Two equal rooms joined by three doors

The hard box 0 < x < 12, 0 < y < 12 has a thin hard wall at x = 6, open for 0 < y < 1, 5 < y < 9 and 10 < y < 11. Bound the lowest levels of the continuum −∇².

Bounds, including those on the lowest level's shift, are rounded outwards (lower ones down, upper ones up). Gaps and the shift come from the printed numbers.

Without the wall, the first levels are π²/72 = 0.1371 and 5π²/144 = 0.342695. With the doors shut, the first is 5π²/144 = 0.342695. At energy E, the mode sin qy with q = mπ/12 has κ = √(q² − E), and with unit value at the wall and zero at both ends, its slope drops there by D = 2κ coth 6κ.

Weinstein's method lowers the levels by relaxing ψ = 0 on the wall to the single condition ∫gψ dy = 0. Take g = −1 on (1, 1.25), 2 on (1.25, 4.75), 12 on (4.75, 5), 9 on (9, 9.25), 3 on (9.25, 9.75), 4 on (9.75, 10) and 2 on (11, 11.25), so that G = ∫g sin qy dy = [−cos(q) + 3 cos(5q/4) + 10 cos(19q/4) − 12 cos(5q) + 9 cos(9q) − 6 cos(37q/4) + cos(39q/4) − 4 cos(10q) + 2 cos(11q) − 2 cos(45q/4)]/q. At E = 0.246:

m | κ | D | G | G²/D ≤
1 | 0.42126i | −1.1952 | 10.6679 | −95.21
2 | 0.1678 | 0.4390 | 2.782 | 17.63
3 | 0.6090 | 1.2196 | 5.8627 | 28.19
4 | 0.9223 | 1.845 | −5.215 | 14.75
5 | 1.2114 | 2.423 | −2.272 | 2.14
6 | 1.4904 | 2.981 | 4.638 | 7.22
7 | 1.764 | 3.528 | −2.228 | 1.41
8 | 2.035 | 4.070 | 0.022 | 0.01
9 | 2.3034 | 4.607 | −3.727 | 3.02
10 | 2.5706 | 5.141 | −3.163 | 1.95

The later terms add at most 17.77, for a total of at most −1.12. A negative total means that the constraint removes the one level below E, so λ₁ ≥ 0.246. From above, let ψ solve −∇²ψ = Eψ in each room. Across the doors it is piecewise linear, with 0 at the ends and 0 at 0.5, 4 at 5.5, 6 at 7, 4 at 8.5 and 1 at 10.5. Its transform is F = [−8 sin(5q) + 20/3 sin(11q/2) + 8/3 sin(7q) + 20/3 sin(17q/2) − 8 sin(9q) − 2 sin(10q) + 4 sin(21q/2) − 2 sin(11q)]/q². At E = 0.259:

m | κ | D | F | F²D ≤
1 | 0.43642i | −1.514 | 16.097 | −392.2
2 | 0.1231 | 0.3919 | −7.819 | 24.0
3 | 0.5982 | 1.198 | −8.450 | 85.6
4 | 0.9152 | 1.830 | 7.935 | 115.3
5 | 1.206 | 2.412 | 2.171 | 11.4
6 | 1.486 | 2.972 | −4.080 | 49.5
7 | 1.7605 | 3.521 | 0.502 | 0.9
8 | 2.0316 | 4.063 | −0.526 | 1.2
9 | 2.3006 | 4.601 | 1.059 | 5.2
10 | 2.568 | 5.136 | 1.383 | 9.9

The later terms add at most 84.5, for a total of at most −4.7. This has the sign of ∫|∇ψ|² − Eψ², so λ₁ ≤ 0.259. With several functions of each kind the sums become matrices, whose negative eigenvalues count the levels. The first row below starts afresh, with a constant g on each piece of wall and a single hat function in each door, and later rows subdivide these, most finely near the wall's tips. Levels that the first row already fixes to within 0.05% are left out.

functions g, ψ | λ₁ | λ₃ | λ₅ | λ₁'s gap/shift | time
3, 3 | 0.229 to 0.274 | 0.514 to 0.531 | 0.695 to 0.801 | 50% | 90 ms
13, 10 | 0.2509 to 0.2563 | 0.5164 to 0.5196 | 0.7651 to 0.7744 | 6.0% | 0.3 s
26, 23 | 0.2526 to 0.2540 | 0.5173 to 0.5181 | 0.7681 to 0.7702 | 1.6% | 0.5 s
53, 50 | 0.25317 to 0.25332 | 0.5175 to 0.5177 | 0.7688 to 0.7692 | 0.17% | 0.7 s

The shift of λ₁ from the shut room is 0.08937 to 0.08953, and the table divides by the first. This shift is also the splitting from the lowest odd state, since that ignores the doors.